Density-matrix conditions for a C₁₀H₁₀ dianion with one pentagon in the Hubbard model

The neutral parent is C₁₀H₁₀, with the SMILES C=CC(=C)C=C1C=CC=C1. Its 10 carbons, numbered in that order, have one π orbital each, and the 10 bonds are 1–2–3–4, 5–6–7–8–9–10, 3–5 and 6–10. The Hamiltonian is H = −t Σ hᵢⱼ + U Σ nᵢ↑nᵢ↓, where hᵢⱼ = Σσ (c†ᵢσ cⱼσ + h.c.) hops along a bond. Here t = 1 and U = 8, so energies are in units of t.

We bound E₀, the lowest energy of this finite lattice model with 12 π electrons and any spin, by minimizing ⟨H⟩ under conditions that every two-electron density matrix obeys. The dual solutions are verified in interval arithmetic.

Bounds are rounded outwards (lower ones down, upper ones up). Gaps, gains and their percentages come from the printed numbers.

The Hückel levels are −2.201, −1.796, −1, −0.618 (twice), 0.161, 0.754, 1.618 (twice) and 2.082, so 12 free electrons close a shell below a gap of 0.593. The best determinant found, which breaks spin symmetry with |n↑ − n↓| up to 0.96, gives E₀ ≤ 11.540 and a Lanczos vector of spin 0 over 44,100 determinants gives E₀ ≤ 9.690, a correlation energy of 1.850.

Averaged over spin rotations and the symmetry (7↔10, 8↔9), the one- and two-electron density matrices have 1526 distinct entries, which fix ⟨H⟩ and are tied by ⟨Σnᵢ⟩ = 12 and ⟨c†c(Σnᵢ − 12)⟩ = 0. Condition D asks for ⟨A†A⟩ ≥ 0 for every combination A of products cc, which gives blocks of 55 singlet and 45 triplet pairs. Alone, it lets all 66 electron pairs take the ground state of two electrons with the one-body terms divided by 11. That energy is at least −0.3663 for a singlet and −0.3634 for a triplet, so E₀ ≥ 66×(−0.3663) = −24.1758. This puts 9.13 electrons in one orbital.

Q does the same for c†c†, and G for c†c less a constant, with 100 charge and 100 spin operators. T1 and T2 ask for ⟨A†A + AA†⟩ ≥ 0 with A made of ccc or of c†cc, in which three-electron terms cancel. Here their terms lie on at most two atoms or on one of the 12 connected triples. Symmetry splits the blocks further.

conditions | largest block | seconds | E₀ ≥ | gap/correlation energy
DQ | 39 | 2.8 | 6.343 | 181%
DG | 68 | 7.0 | 5.832 | 209%
DQG | 68 | 7.7 | 8.776 | 49%
DQG + T1 | 77 | 9.7 | 9.090 | 32%
DQG + T2 terms within a bond | 68 | 7.5 | 8.988 | 38%
DQG + T2 terms on any two atoms | 188 | 12 | 9.261 | 23%
DQG + T1 + T2 | 239 | 21 | 9.448 | 13%

The optima found violate the missing conditions by these lowest eigenvalues, for A with a unit vector of coefficients over distinct products of spin orbitals.

optimum | Q (singlet, triplet) | G (charge, spin) | T1 (spin ½, 3/2) | T2 (spin ½, 3/2)
D | −4.8, −4.8 | −23, −46 | −3.7, −2.4 | −22, −21
DQ | imposed | −0.46, −0.64 | −0.15, −0.070 | −0.61, −0.59
DG | −0.20, −0.080 | imposed | −0.12, ≥ 0 | −0.19, −0.10
DQG | imposed | imposed | −0.055, −0.012 | −0.076, −0.042
DQG + T1 | imposed | imposed | imposed | −0.057, −0.036

A most violated T2 operator at the DQG optimum has 9%, 71% and 20% of its weight on one, two and three atoms. Of the 0.672 that T1 and T2 gain together, T1 alone brings 47% and T2 within bonds 32%. Taking one block out of DQG lowers its unrounded bound by 2.699 for Q's singlets, 0.520 for G's spin block, 0.263 for D's singlets, 0.128 for G's charge block and 0.055 for Q's triplets, and by under 0.001 for D's triplets. Some of the uncertified optimal moments compare with the symmetry-averaged trial state's as follows.

moment | DQ | DQG | all five | trial state
⟨n₁⟩ | 1.173 | 1.137 | 1.112 | 1.062
⟨n₂⟩ | 1.176 | 1.189 | 1.173 | 1.110
⟨n₃⟩ | 1.192 | 1.237 | 1.270 | 1.302
⟨n₄⟩ | 1.226 | 1.135 | 1.161 | 1.175
⟨n₅⟩ | 1.240 | 1.210 | 1.234 | 1.263
⟨n₁↑n₁↓⟩ | 0.180 | 0.145 | 0.128 | 0.083
⟨n₂↑n₂↓⟩ | 0.187 | 0.205 | 0.200 | 0.142
⟨n₃↑n₃↓⟩ | 0.199 | 0.261 | 0.302 | 0.332
⟨n₄↑n₄↓⟩ | 0.227 | 0.141 | 0.170 | 0.183
⟨n₅↑n₅↓⟩ | 0.243 | 0.219 | 0.250 | 0.277
⟨h₁₂⟩ | 1.294 | 0.896 | 0.887 | 0.922
⟨h₂₃⟩ | 0.772 | 0.803 | 0.786 | 0.653
⟨h₃₄⟩ | 1.097 | 0.837 | 0.815 | 0.824
⟨h₃₅⟩ | 0.918 | 0.781 | 0.820 | 0.836
⟨h₅₆⟩ | 0.833 | 0.789 | 0.764 | 0.630
⟨S₁·S₂⟩ | −0.862 | −0.356 | −0.432 | −0.570
⟨S₂·S₃⟩ | −0.289 | −0.182 | −0.148 | −0.094
⟨S₃·S₄⟩ | −0.620 | −0.280 | −0.235 | −0.220
⟨S₃·S₅⟩ | −0.390 | −0.177 | −0.150 | −0.136
natural occupation 5 | 1.860 | 1.641 | 1.614 | 1.588
natural occupation 6 | 1.754 | 1.430 | 1.484 | 1.529
natural occupation 7 | 0.494 | 0.838 | 0.797 | 0.589
natural occupation 8 | 0.143 | 0.362 | 0.341 | 0.397

As U varies, the first three rungs give these lower bounds.

U | best determinant | trial spin | E₀ ≤ | DQ | DG | DQG | last gap/correlation energy
−4 | −28.298 | 0 | −29.595 | −121.129 | −30.087 | −29.889 | 23%
1 | −8.495 | 0 | −8.658 | −9.098 | −8.731 | −8.682 | 15%
2 | −4.876 | 0 | −5.490 | −6.578 | −5.842 | −5.591 | 16%
4 | 1.632 | 0 | 0.111 | −2.057 | −1.210 | −0.281 | 26%
8 | 11.540 | 0 | 9.690 | 6.343 | 5.832 | 8.776 | 49%
16 | 27.980 | 0 | 26.775 | 22.596 | 17.086 | 25.374 | 116%